Randomly cut springs in a harmonic rock-salt lattice: the zero-point energy

Atoms of mass 1 (A) and 4 (B) on the infinite rock-salt lattice (simple cubic, with A and B sites alternating) have one displacement x each. An A site (1/2 of all) has 6 neighbours, and a B site has 6 neighbours. A bond costs ½K(x_i − x_j)², with K = 1. Independently, with probability 1/2, each bond is removed.
Bound the quantum ground-state energy per atom, e, with ħ = 1.

Bounds and ranges, including those in percent, are rounded outwards (lower ends down, upper ends up). Gaps and other percentages come from the printed bounds.

Let ξ = 1 or 0 be the factor on a bond's stiffness, so that ξ_k = ⟨ξᵏ⟩ = 1/2 for every k ≥ 1. With D the force-constant matrix in mass-weighted coordinates, e = ½ tr √D per atom. This is 0.89800 to 0.89804 if every ξ = 1, and 0 if every ξ = 0. It is jointly concave in the ξ's and, as a trace norm, jointly convex in their square roots. By Jensen's inequality, the uniform crystal with ξ = 1/2 gives e ≤ 0.636, and that with ξ = 1/4 = ⟨√ξ⟩² gives e ≥ 0.449. The latter is also the energy of two pure domains, up to rounding.

At most μ₀ = 1 mode per atom can have ω > 0. The moments μ_k = tr Dᵏ per atom are sums over closed walks on the springs. Staying on one has the weight K(1/m_i + 1/m_j), and stepping to another at the same atom ±K/m. Using one bond j times brings a factor ξ_j:
μ₁ = (15/4)ξ₁ = 15/8
μ₂ = (75/16)ξ₂ + (255/16)ξ₁² = 405/64
μ₃ = (375/64)ξ₃ + (3825/64)ξ₁ξ₂ + (975/16)ξ₁³ = 6525/256
μ₄ = (1875/256)ξ₄ + (6375/64)ξ₁ξ₃ + (16605/256)ξ₂² + (14205/32)ξ₁²ξ₂ + (11661/64)ξ₁⁴ = 3573/32

Now 2e sums ω over the modes, and μ_k sums ω²ᵏ. By Hölder's inequality, e ≤ ½√(μ₀μ₁) ≤ 0.6847 and e ≥ ½√(μ₁³/μ₂) ≥ 0.5103. Polynomials that are nonnegative for ω ≥ 0 and have no odd power beyond ω, summed over the modes, do better:
(ω − 1)²(ω − 2)²(ω² + 6ω + 11) = ω⁶ − 12ω⁴ + 75ω² − 108ω + 44 ≥ 0, so 216e ≤ 44μ₀ + 75μ₁ − 12μ₂ + μ₃, or e ≤ 0.6212.
ω(ω − 1.5)²(ω − 2)²(244ω³ + 1708ω² + 4309ω + 4116) = 244ω⁸ − 3194ω⁶ + 16155.25ω⁴ − 47655ω² + 37044ω ≥ 0, so 74088e ≥ 47655μ₁ − 16155.25μ₂ + 3194μ₃ − 244μ₄, or e ≥ 0.5572.

Such polynomials with n double roots need the moments up to μ_2n, and the best roots are Gauss nodes. The moments are exact, from an expansion in the fluctuations of ξ with the listed number of terms.
n | μ_2n/μ_(2n−1) | terms | e ≥ | e ≤ | gap/upper bound | seconds from n − 1 to n
2 | 4.38 | 524 | 0.561 | 0.619 | 9.4% | 0.006
3 | 4.85 | 6580 | 0.5840 | 0.6088 | 4.1% | 0.02
4 | 5.19 | 79930 | 0.5922 | 0.6059 | 2.3% | 0.3
5 | 5.45 | 954486 | 0.5956 | 0.6043 | 1.4% | 5
In all, 0.5956 ≤ e ≤ 0.6043.

The random mixture lies 32.6% to 34.6% above two pure domains. At other probabilities, with n = 4:
probability | μ₁ | μ₂ | e ≥ | e ≤ | excess over domains
0.1 | 3.375 | 17.128125 | 0.8448 | 0.8482 | 4.5% to 5.0%
0.25 | 2.8125 | 12.480 | 0.7612 | 0.7665 | 13.0% to 13.9%
0.75 | 0.9375 | 2.1680 | 0.3532 | 0.3675 | 57.3% to 63.7%
0.9 | 0.375 | 0.628125 | 0.15714 | 0.15889 | 74.9% to 77.0%